A one-dimensional cluster A₂B₂C with contact forces

The real line holds two bosons A of mass 1, two bosons B of mass 9 and one particle C of mass 3. H = Σpᵢ²/2mᵢ + Σgᵢⱼδ(xᵢ − xⱼ) over ten pairs (ħ = 1), where g(AA) = 1, g(AB) = −1, g(AC) = −2, g(BB) = 0 and g(BC) = −4. Is A₂B₂C stable, and where is the bottom E of its spectrum?

Decimal bounds, including those on the margin of stability, are rounded outwards (lower ones down, upper ones up). Percentages come from the printed bounds.

A pair of reduced mass μ has the cusp exp(−κ|x|), with κ = −μg: κ(AA) = −1 × 1/2 = −1/2, κ(AB) = 1 × 9/10 = 9/10, κ(AC) = 2 × 3/4 = 3/2, κ(BB) = 0 × 9/2 = 0 and κ(BC) = 4 × 9/4 = 9. So AB is bound at −½ × 9/10 × 1 = −9/20, AC is bound at −½ × 3/2 × 2 = −3/2 and BC is bound at −½ × 9 × 4 = −18.

Hall–Post: the internal kinetic energy is the sum of the pairs' relative ones with weights (mᵢ + mⱼ)/23, and each weight divides that pair's energy. Dropping the AA repulsion leaves E ≥ −4 × (9/20)/(10/23) − 2 × (3/2)/(4/23) − 2 × 18/(12/23) = −9039/100 = −90.3900.

Barta: E is at least the least Hψ/ψ of any positive ψ. The product ψ of the ten cusps cancels every δ, and decays in each gap at the rate a = Σκ of the pairs spanning it. With vᵢ = −∂ᵢ ln ψ/mᵢ, the 16 orderings up to reflection have
ordering | a | v | Hψ/ψ = −Σ½mv² | probability, rounded to sum to 1
AABBC | 14/5, 33/5, 69/5, 21 | −14/5, −19/5, −4/5, −4/5, 7 | −452/5 | 0.0686
AABCB | 14/5, 33/5, 69/5, 54/5 | −14/5, −19/5, −4/5, 1, 6/5 | −22 | 0.1335
AACBB | 14/5, 33/5, 108/5, 54/5 | −14/5, −19/5, −5, 6/5, 6/5 | −308/5 | 0.0853
ABABC | 14/5, 59/5, 69/5, 21 | −14/5, −1, −2, −4/5, 7 | −434/5 | 0.0384
ABACB | 14/5, 59/5, 69/5, 54/5 | −14/5, −1, −2, 1, 6/5 | −92/5 | 0.0746
ABBAC | 14/5, 59/5, 104/5, 21 | −14/5, −1, −1, −1/5, 7 | −2161/25 | 0.0255
ABBCA | 14/5, 59/5, 104/5, 14/5 | −14/5, −1, −1, 6, 14/5 | −1771/25 | 0.1910
ABCAB | 14/5, 59/5, 59/5, 54/5 | −14/5, −1, 0, 1, 6/5 | −77/5 | 0.0873
ABCBA | 14/5, 59/5, 59/5, 14/5 | −14/5, −1, 0, 1, 14/5 | −421/25 | 0.1684
ACABB | 14/5, 104/5, 108/5, 54/5 | −14/5, −6, −4/5, 6/5, 6/5 | −356/5 | 0.0271
ACBAB | 14/5, 104/5, 59/5, 54/5 | −14/5, −6, 1, 1, 6/5 | −347/5 | 0.0495
BAABC | 54/5, 59/5, 69/5, 21 | −6/5, −1, −2, −4/5, 7 | −2134/25 | 0.0099
BAACB | 54/5, 59/5, 69/5, 54/5 | −6/5, −1, −2, 1, 6/5 | −424/25 | 0.0194
BABAC | 54/5, 59/5, 104/5, 21 | −6/5, −1, −1, −1/5, 7 | −85 | 0.0066
BACAB | 54/5, 59/5, 59/5, 54/5 | −6/5, −1, 0, 1, 6/5 | −349/25 | 0.0113
BBAAC | 54/5, 108/5, 104/5, 21 | −6/5, −6/5, 4/5, −1/5, 7 | −434/5 | 0.0036
The least value, in AABBC, proves E ≥ −452/5 = −90.4000. The probabilities go as 1/Πa, halved for ABCBA and BACAB with no separate mirror image, and averaging with their unrounded values gives E ≤ −46.5875.

The v need not be a gradient. Squaring ∂ᵢ + mᵢvᵢ proves E ≥ −max Σ½mv² whenever the separation speeds of two neighbours, before and after their exchange, add up to at least −2g: −2 for AA, 2 for AB, 4 for AC, 0 for BB and 8 for BC. The optimum rounds to this, with v reversed and negated in mirror images.
ordering | v | Σ½mv²
AABBC | −2.03, −3.03, −0.62, −0.62, 5.41 | 54.01265
AABCB | −3.18, −4.18, −1.75, 0.44, 2.41 | 54.0005
AACBB | −2.58, −3.58, −4.69, 1.12, 1.12 | 54.02015
ABABC | −2.49, −1.2, −1.61, −0.12, 5.36 | 54.0353
ABACB | −3.3, −1.92, −2.35, 0.03, 2.55 | 54.05765
ABBAC | −2.37, −0.77, −0.77, −0.26, 5.52 | 53.88395
ABBCA | −2.7, −0.87, −0.87, 5.05, 3.27 | 54.0573
ABCAB | −3.59, −2.22, 0.42, 2.04, 2.26 | 53.95145
ABCBA | −3.86, −2.08, 0, 2.08, 3.86 | 53.8372
ACABB | −3.13, −5.13, −0.02, 1.03, 1.03 | 53.9221
ACBAB | −3.23, −4.98, 0.38, 1.33, 1.5 | 54.0763
BAABC | −1.53, −0.82, −1.82, 0.06, 5.26 | 54.04405
BAACB | −2.08, −1.46, −2.46, −0.21, 2.59 | 53.813
BABAC | −1.31, −0.91, −0.38, −0.26, 5.49 | 54.03025
BACAB | −2.38, −1.75, 0, 1.75, 2.38 | 54.0421
BBAAC | −0.93, −0.93, 0.54, −0.46, 5.54 | 54.0731
In ABBCA, for instance, AB has 1.83 + 0.17 = 2 with BABCA, BB has 2 × 0 = 0, BC has 5.92 + 2.08 = 8 with ABCBA and CA has −1.78 + 5.78 = 4 with ABBAC. Hence E ≥ −54.0763.

For an upper bound, let the rate in a gap depend freely on the two groups that it separates: a = 3.1 for A–AB₂C, 15 for B–A₂BC, 18 for C–A₂B₂, 6.6 for A₂–B₂C, 15.8 for AB–ABC, 19.2 for AC–AB₂, 20.7 for B₂–A₂C and 17 for BC–A₂B.
ordering | probability, rounded to sum to 1 | v | Σ½mv² | contacts Σga
AABBC | 0.1038 | −3.1, −3.5, −52/45, −1/9, 6 | 70.99 | 3.1 − 6.6 − 72 = −75.5
AABCB | 0.1246 | −3.1, −3.5, −52/45, 2/3, 5/3 | 30.11 | 3.1 − 6.6 − 68 − 60 = −131.5
AACBB | 0.1023 | −3.1, −3.5, −4.7, 19/30, 5/3 | 58.37 | 3.1 − 13.2 − 82.8 = −92.9
ABABC | 0.0434 | −3.1, −127/90, −1.2, −1/9, 6 | 68.54 | −3.1 − 15.8 − 17 − 72 = −107.9
ABACB | 0.0521 | −3.1, −127/90, −1.2, 2/3, 5/3 | 27.65 | −3.1 − 15.8 − 34 − 60 = −112.9
ABBAC | 0.0384 | −3.1, −127/90, −17/45, 1.2, 6 | 69.13 | −3.1 − 19.2 − 36 = −58.3
ABBCA | 0.2230 | −3.1, −127/90, −17/45, 161/30, 3.1 | 62.41 | −3.1 − 76.8 − 6.2 = −86.1
ABCAB | 0.0560 | −3.1, −127/90, 0, 0.8, 5/3 | 26.59 | −3.1 − 63.2 − 31.6 − 15 = −112.9
ABCBA | 0.1355 | −3.1, −127/90, 0, 127/90, 3.1 | 27.53 | −3.1 − 63.2 − 63.2 − 3.1 = −132.6
ACABB | 0.0352 | −3.1, −161/30, −1.5, 19/30, 5/3 | 63.44 | −6.2 − 38.4 − 20.7 = −65.3
ACBAB | 0.0461 | −3.1, −161/30, 17/45, 0.8, 5/3 | 61.47 | −6.2 − 76.8 − 15.8 − 15 = −113.8
BAABC | 0.0090 | −5/3, −0.8, −1.2, −1/9, 6 | 67.60 | −15 + 15.8 − 17 − 72 = −88.2
BAACB | 0.0108 | −5/3, −0.8, −1.2, 2/3, 5/3 | 26.71 | −15 + 15.8 − 34 − 60 = −93.2
BABAC | 0.0079 | −5/3, −0.8, −17/45, 1.2, 6 | 68.18 | −15 − 15.8 − 19.2 − 36 = −86
BACAB | 0.0058 | −5/3, −0.8, 0, 0.8, 5/3 | 25.64 | −15 − 31.6 − 31.6 − 15 = −93.2
BBAAC | 0.0061 | −5/3, −19/30, 1.5, 1.2, 6 | 70.15 | −20.7 + 19.2 − 36 = −37.5
The unrounded entries give E ≤ −50.4345, and sums of 3, 8 and 24 such functions, with identical particles told apart and then symmetrized, give −50.8215, −51.3679 and −51.5143 (3.4 s).

Against E ≤ −51.5143, relative gaps are 75% for Hall–Post, 75% for Barta and 4.8% for the unrounded v, whose bound is −53.9994 (40 ms). Dropping the AA repulsion lowers that to −55.468. Uncertified, the optimum's multipliers (and the trial state) give probability 0.244 (0.229) to ABBCA, 0.099 (0.127) to ABCBA and 0.103 (0.121) to AABCB, the trial state's three likeliest orderings, while ⟨δ⟩ is 1.30 (1.40) for AA, 2.58 (2.67) for AB, 2.79 (2.74) for AC, 6.10 (7.49) for BB and 10.98 (10.32) for BC.

The same bound on the fragments gives thresholds of at least −49.3599 for A + AB₂C, at least −43.3360 for A₂ + B₂C, at least −24.2262 for B + A₂BC, at least −22.0975 for AB + ABC, at least −18.6464 for BC + A₂B, at least −2.7536 for AC + AB₂, at least −2.4765 for B₂ + A₂C and at least −2.0059 for C + A₂B₂. So A₂B₂C is stable, by at least 2.1544, or about 4.2% of |E|.